26 free fermions in a polyomino of 15 squares

· · · A · ·
· B C D · ·
E F G H I ·
J K L M N O

A to O are unit squares. Spinless fermions fill the lowest 26 levels λₙ of the continuum −∇² in their union, which has hard walls. Bound each level and the total energy. How evenly do they spread?

Bounds are rounded outwards (lower ones down, upper ones up). Gaps and percentages come from the printed bounds.

With area 15, the Li–Yau bound on the sum is 2π×26²/15 ≥ 283.1. Cutting the region into rectangles, and freeing each side that isn't entirely wall, lowers every level. A rectangle's levels are π² times the sum of (half-waves/length)² along x and y:

piece | size | hard on | levels/π²
AD | 1×2 | right, top | (1/2)² + (1/4)² = 5/16; (1/2)² + (3/4)² = 13/16; (1/2)² + (5/4)² = 29/16; (3/2)² + (1/4)² = 37/16; too high: (3/2)² + (3/4)² = 45/16
BC | 2×1 | left, top | (1/4)² + (1/2)² = 5/16; (3/4)² + (1/2)² = 13/16; (5/4)² + (1/2)² = 29/16; (1/4)² + (3/2)² = 37/16; too high: (3/4)² + (3/2)² = 45/16
EFGHIJKLMN | 5×2 | left, bottom | (1/10)² + (1/4)² = 29/400; (3/10)² + (1/4)² = 61/400; (1/2)² + (1/4)² = 5/16; (7/10)² + (1/4)² = 221/400; (1/10)² + (3/4)² = 229/400; (3/10)² + (3/4)² = 261/400; (1/2)² + (3/4)² = 13/16; (9/10)² + (1/4)² = 349/400; (7/10)² + (3/4)² = 421/400; (11/10)² + (1/4)² = 509/400; (9/10)² + (3/4)² = 549/400; (1/10)² + (5/4)² = 629/400; (3/10)² + (5/4)² = 661/400; (13/10)² + (1/4)² = 701/400; (11/10)² + (3/4)² = 709/400; (1/2)² + (5/4)² = 29/16; (7/10)² + (5/4)² = 821/400; (13/10)² + (3/4)² = 901/400; (3/2)² + (1/4)² = 37/16; too high: (9/10)² + (5/4)² = 949/400
O | 1×1 | right, bottom, top | (1/2)² + 1 = 5/4; too high: (3/2)² + 1 = 13/4

Hard partitions raise every level:

piece | size | levels/π²
A, O | 1×1 | 1 + 1 = 2; too high: 1 + 2² = 5
BCD | 3×1 | (1/3)² + 1 = 10/9; (2/3)² + 1 = 13/9; 1 + 1 = 2; (4/3)² + 1 = 25/9; too high: (5/3)² + 1 = 34/9
EFGHIJKLMN | 5×2 | (1/5)² + (1/2)² = 29/100; (2/5)² + (1/2)² = 41/100; (3/5)² + (1/2)² = 61/100; (4/5)² + (1/2)² = 89/100; (1/5)² + 1 = 26/25; (2/5)² + 1 = 29/25; 1 + (1/2)² = 5/4; (3/5)² + 1 = 34/25; (4/5)² + 1 = 41/25; (6/5)² + (1/2)² = 169/100; 1 + 1 = 2; (7/5)² + (1/2)² = 221/100; (1/5)² + (3/2)² = 229/100; (2/5)² + (3/2)² = 241/100; (6/5)² + 1 = 61/25; (3/5)² + (3/2)² = 261/100; (8/5)² + (1/2)² = 281/100; (4/5)² + (3/2)² = 289/100; (7/5)² + 1 = 74/25; 1 + (3/2)² = 13/4; too high: (9/5)² + (1/2)² = 349/100

Crouzeix–Raviart levels μₙ on triangles of diameter at most h give 1/λₙ ≤ 1/μₙ + (0.1893h)² (Liu). This proves λ₃₂ ≥ 33.7, which lets the Lehmann–Goerisch method turn 31 piecewise polynomial Ritz functions into lower bounds. Level by level, there are four lower bounds and two upper ones:

n | ≥ cut | ≥ enclosing 6×4 box | ≥ Liu | ≥ Lehmann | ≤ Ritz | ≤ partitioned
1 | 0.71 | 0.89 | 1.75 | 1.76378 | 1.76379 | 2.87
2 | 1.50 | 1.71 | 3.43 | 3.44997 | 3.44999 | 4.05
3 | 3.08 | 2.74 | 4.68 | 4.70397 | 4.70399 | 6.03
4 | 3.08 | 3.08 | 5.91 | 5.94005 | 5.94006 | 8.79
5 | 3.08 | 3.56 | 6.72 | 6.75566 | 6.75568 | 10.27
6 | 5.45 | 4.93 | 8.69 | 8.74265 | 8.74267 | 10.97
7 | 5.65 | 5.00 | 9.82 | 9.88526 | 9.88528 | 11.45
8 | 6.43 | 5.82 | 10.29 | 10.36736 | 10.36739 | 12.34
9 | 8.01 | 6.64 | 11.11 | 11.18391 | 11.18393 | 13.43
10 | 8.01 | 6.85 | 12.50 | 12.57421 | 12.57423 | 14.26
11 | 8.01 | 7.47 | 13.00 | 13.08893 | 13.08895 | 16.19
12 | 8.61 | 8.01 | 13.69 | 13.77295 | 13.77297 | 16.68
13 | 10.38 | 9.32 | 15.63 | 15.74175 | 15.74177 | 19.74
14 | 12.33 | 9.93 | 16.15 | 16.24961 | 16.24964 | 19.74
15 | 12.55 | 10.14 | 16.43 | 16.55982 | 16.55985 | 19.74
16 | 13.54 | 10.48 | 18.35 | 18.52299 | 18.52302 | 19.74
17 | 15.51 | 10.96 | 19.60 | 19.73920 | 19.73921 | 21.82
18 | 16.30 | 12.33 | 19.78 | 19.99120 | 19.99128 | 22.61
19 | 17.29 | 12.33 | 20.79 | 20.97374 | 20.97378 | 23.79
20 | 17.49 | 12.40 | 21.12 | 21.34088 | 21.34094 | 24.09
21 | 17.88 | 14.05 | 23.49 | 23.76357 | 23.76372 | 25.76
22 | 17.88 | 14.25 | 24.35 | 24.57214 | 24.57237 | 27.42
23 | 17.88 | 15.42 | 25.22 | 25.49241 | 25.49263 | 27.74
24 | 20.25 | 15.69 | 25.85 | 26.18645 | 26.18674 | 28.53
25 | 22.23 | 15.90 | 26.65 | 26.95992 | 26.96025 | 29.22
26 | 22.82 | 16.51 | 27.31 | 27.67998 | 27.68039 | 32.08

Below, bracketing sums the cut and partitioned columns, and the finer Liu row and the last row sum theirs. The other rows are separate runs. Rows with a polynomial degree use Lehmann–Goerisch and Ritz, on meshes that are plain or graded towards the re-entrant corners. Liu's totals are compared with the last upper bound.

method | size | total ≥ | total ≤ | gap/upper | time
bracketing | 4 and 4 pieces | 295 | 470 | 37% | –
Liu, h = 0.35 | 680 edges | 358.6 | – | 12% | 0.1 s
Liu, h = 0.088 | 11360 edges | 402.3 | – | 0.91% | 2.6 s
degree 2 | 201 functions | no bound, as Ritz value 31 is 35.73 | 422.0 | – | 20 ms
degree 3 | 481 functions | 399.7 | 407.0 | 1.8% | 70 ms
degree 3, graded | 889 functions | 403.4 | 406.6 | 0.79% | 0.1 s
degree 5, graded | 3721 functions | 406.0023 | 406.0046 | 0.00057% | 0.5 s

A uniform gas would have 1.73 particles per unit area. The trial determinant has these densities, uncertified:

   ·    ·    · 1.12    ·    ·
   · 1.41 1.82 1.80    ·    ·
1.51 2.26 2.26 2.28 1.52    ·
1.54 1.84 1.88 1.85 1.80 1.11